Delsarte–Yudin bounds for 110 particles on the sphere S² with the Yukawa repulsion exp(−12r)/r

N = 110 classical particles lie on the unit sphere in ℝ³, and r is the chord between two. The energy E sums exp(−12r)/r over all 5995 pairs, and E₀ is its minimum.

Bounds are rounded outwards (lower ones down, upper ones up). Gaps come from the printed bounds, and shares of the gap are rounded so that they add up.

Write exp(−12r)/r as f(t), with t = x·y = 1 − r²/2. The zonal polynomials of S² are P₁ = t, P₂ = (3t² − 1)/2, P₃ = (5t³ − 3t)/2, P₄ = (35t⁴ − 30t² + 3)/8, P₅ = (63t⁵ − 70t³ + 15t)/8, P₆ = (231t⁶ − 315t⁴ + 105t² − 5)/16, … By the addition theorem, each structure factor S_k = 1 + (1/55) Σ_pairs P_k(t) is a sum of squares. For h = Σ c_k P_k,
E = 6050 c₀ − 55 h(1) + Σ_pairs (f − h) + 55 Σ_(k≥1) c_k S_k,
so E₀ ≥ 6050 c₀ − 55 h(1) if h ≤ f and c₁, c₂, … ≥ 0.

Where should h touch f? The uniform moments are ⟨t^j⟩ = 0, 1/3, 0, 1/5, 0, 1/7, 0, 1/9, 0, … If S₁ to S_m vanished, a particle's 109 partners would have Σ t^j = 110⟨t^j⟩ − 1 = −1, 107/3, −1, 21, −1, 103/7, −1, 101/9, −1, … up to j = m. Rule m, the Gauss or Radau quadrature for these sums, puts w partners at each root t of a polynomial. As f's derivatives are nonnegative, its Hermite interpolant there is an h ≤ f. Each has c_k ≥ 0, and proves E₀ ≥ 55 Σ w f. The last column is the rule's own 1 + Σ w P_(m+1)(t), which no real configuration can make negative. The table skips some m, and its entries are calculated from the unrounded t and w.
m | polynomial | t (w) | f(t) | lower bound | S_(m+1)
1 | 109t + 1 | −0.009 (109) | 2.777×10⁻⁸ | 0.0001 | −53
2 | (t + 1)(81t − 26) | −1 (27.24), 0.321 (81.76) | 1.888×10⁻¹¹, 7.250×10⁻⁷ | 0.003 | −59
3 | 159t² + 3t − 52 | −0.581 (54.48), 0.563 (54.52) | 3.032×10⁻¹⁰, 1.426×10⁻⁵ | 0.04 | −41
4 | (t + 1)(130t² − 49t − 26) | −1 (12.1), −0.297 (55.82), 0.674 (41.07) | 1.888×10⁻¹¹, 2.511×10⁻⁹, 7.639×10⁻⁵ | 0.1 | −44
5 | 505t³ + 15t² − 297t − 3 | −0.777 (30.25), −0.010 (48.4), 0.757 (30.35) | 7.946×10⁻¹¹, 2.754×10⁻⁸, 0.0003356 | 0.5 | −34
7 | 329t⁴ + 14t³ − 276t² − 6t + 27 | −0.863 (18.92), −0.347 (35.47), 0.325 (35.49), 0.842 (19.11) | 4.524×10⁻¹¹, 1.698×10⁻⁹, 7.609×10⁻⁷, 0.002092 | 2.2 | −29
12 | degree 7 | −1 (2.21), −0.856 (12.95), −0.546 (20.62), −0.131 (24.2), 0.305 (23.01), 0.678 (17.34), 0.917 (8.67) | 1.888×10⁻¹¹, 4.717×10⁻¹¹, 3.902×10⁻¹⁰, 9.616×10⁻⁹, 6.092×10⁻⁷, 8.193×10⁻⁵, 0.01844 | 8.87 | −22
17 | degree 9 | −0.970 (4.25), −0.844 (9.46), …, 0.553 (14.31), 0.781 (10.61), 0.934 (6.1) | 2.283×10⁻¹¹, 5.110×10⁻¹¹, …, 1.246×10⁻⁵, 0.0005363, 0.03465 | 11.939 | −7.7
18 | (t + 1)(4199t⁹ − 7956t⁷ + 4914t⁵ − 1092t³ + 63t) | −1 (1), −0.934 (6.03), …, 0.565 (13.64), 0.784 (10.29), 0.934 (6.03) | 1.888×10⁻¹¹, 2.862×10⁻¹¹, …, 1.481×10⁻⁵, 0.0005770, 0.03518 | 12.003 | 0
The rule for m = 19 is the same. Rule 18 has S₂₀ = 23, S₂₁ = 0, S₂₂ = −7.6, S₂₃ = 0, S₂₄ = −0.67.

Rule 18 violates S₂₂ ≥ 0. Linear programs go further, with h ≤ f proved in interval arithmetic.
degree | k > 18 held at S_k ≈ 0 | nearest shells t (w) with w ≥ 0.01, uncertified | lower bound | next S_k ≤ −0.002 (k ≤ 46) | seconds
22 | 22 | 0.568 (13.46), 0.785 (10.24), 0.934 (6.02) | 12.011 | S₂₃ = −6.5 | 0.1
23 | 21, 22, 23 | 0.57 (13.27), 0.785 (10.19), 0.934 (6.01) | 12.016 | S₂₄ = −11 | 0.1
24 | 21, 22, 23, 24 | 0.576 (12.65), 0.786 (10.08), 0.934 (6) | 12.028 | S₂₅ = −10 | 0.2
25 | 21, 22, 23, 24, 25 | 0.587 (11.3), 0.788 (9.93), 0.934 (5.98) | 12.040 | S₂₆ = −12 | 0.2
46 | 21, 22, 23, 24, 25, 26, 27, 28, 29, 30, 31, 32, 33, 36, 37, 38, 41, 42, 43, 44, 45, 46 | 0.748 (5.58), 0.81 (5.52), 0.935 (5.86) | 12.114 | – | 0.3

The best of 1000 numerical descents has, numerically, the point group D6, 10 kinds of site and the Delaunay coordinations 5 (×12), 6 (×98), with t from −1 to 0.943. Its verified energy gives 12.114 ≤ E₀ ≤ 12.383. Relative to the upper bound, the gap is 100% at degree 1, 100% at 2, 100% at 3, 99% at 4, 96% at 5, 82% at 7, 28% at 12, 3.6% at 17, 3.1% at 18, 3.0% at 22, 3.0% at 23, 2.9% at 24, 2.8% at 25 and 2.2% at 46.

Of the remaining gap of 0.269, Σ (f − h) supplies 49.9% (all shares are uncertified, and from unrounded values). Here the trial's pairs are assigned to the relaxed optimum's nearest shell in t, for the first 7 of 21:
r | partners, relaxed | partners, trial | share of gap
0.361 | 5.86 | 5.89 | 45.7%
0.617 | 5.52 | 5.35 | 3.5%
0.710 | 5.58 | 6.11 | 0.5%
0.923 | 10.0 | 9.16 | 0.2%
1.036 | 5.12 | 6.44 | under 0.1%
1.183 | 6.69 | 5.35 | under 0.1%
1.227 | 6.75 | 7.64 | under 0.1%
The S_k supply 50.1%, with 24.1% from those that the next table leaves out. Forbidding P_k at degree 46 adds the last column to the relative gap. A 0 means zero within the solvers' tolerance.
k | c_k | relaxed S_k | trial S_k | share of gap | loss
1 | 0.0159 | 0 | 0 | 0% | 98%
2 | 0.0250 | 0 | 0.00027 | 0.1% | 98%
15 | 0.00415 | 0 | 0.098 | 8.4% | 9.3%
16 | 0.00222 | 0 | 0.047 | 2.2% | 5.0%
17 | 0.000965 | 0 | 0.037 | 0.7% | 2.1%
18 | 0.000274 | 0 | 1.7 | 9.3% | 0.19%
19 | 0 | 8.6 | 7.8 | 0% | 0
20 | 0 | 8.0 | 5.1 | 0% | 0
21 | 0.000146 | 0 | 0.26 | 0.8% | 0.27%
22 | 0.000335 | 0 | 0.65 | 4.5% | 0.49%

No slack term can exceed the gap, so a ground state has every r ≥ 0.19 (by interval bounds on the last f − h; the trial's least is 0.337) and S₁ ≤ 0.269/(55c₁) ≤ 0.31, or |Σx| ≤ 5.9.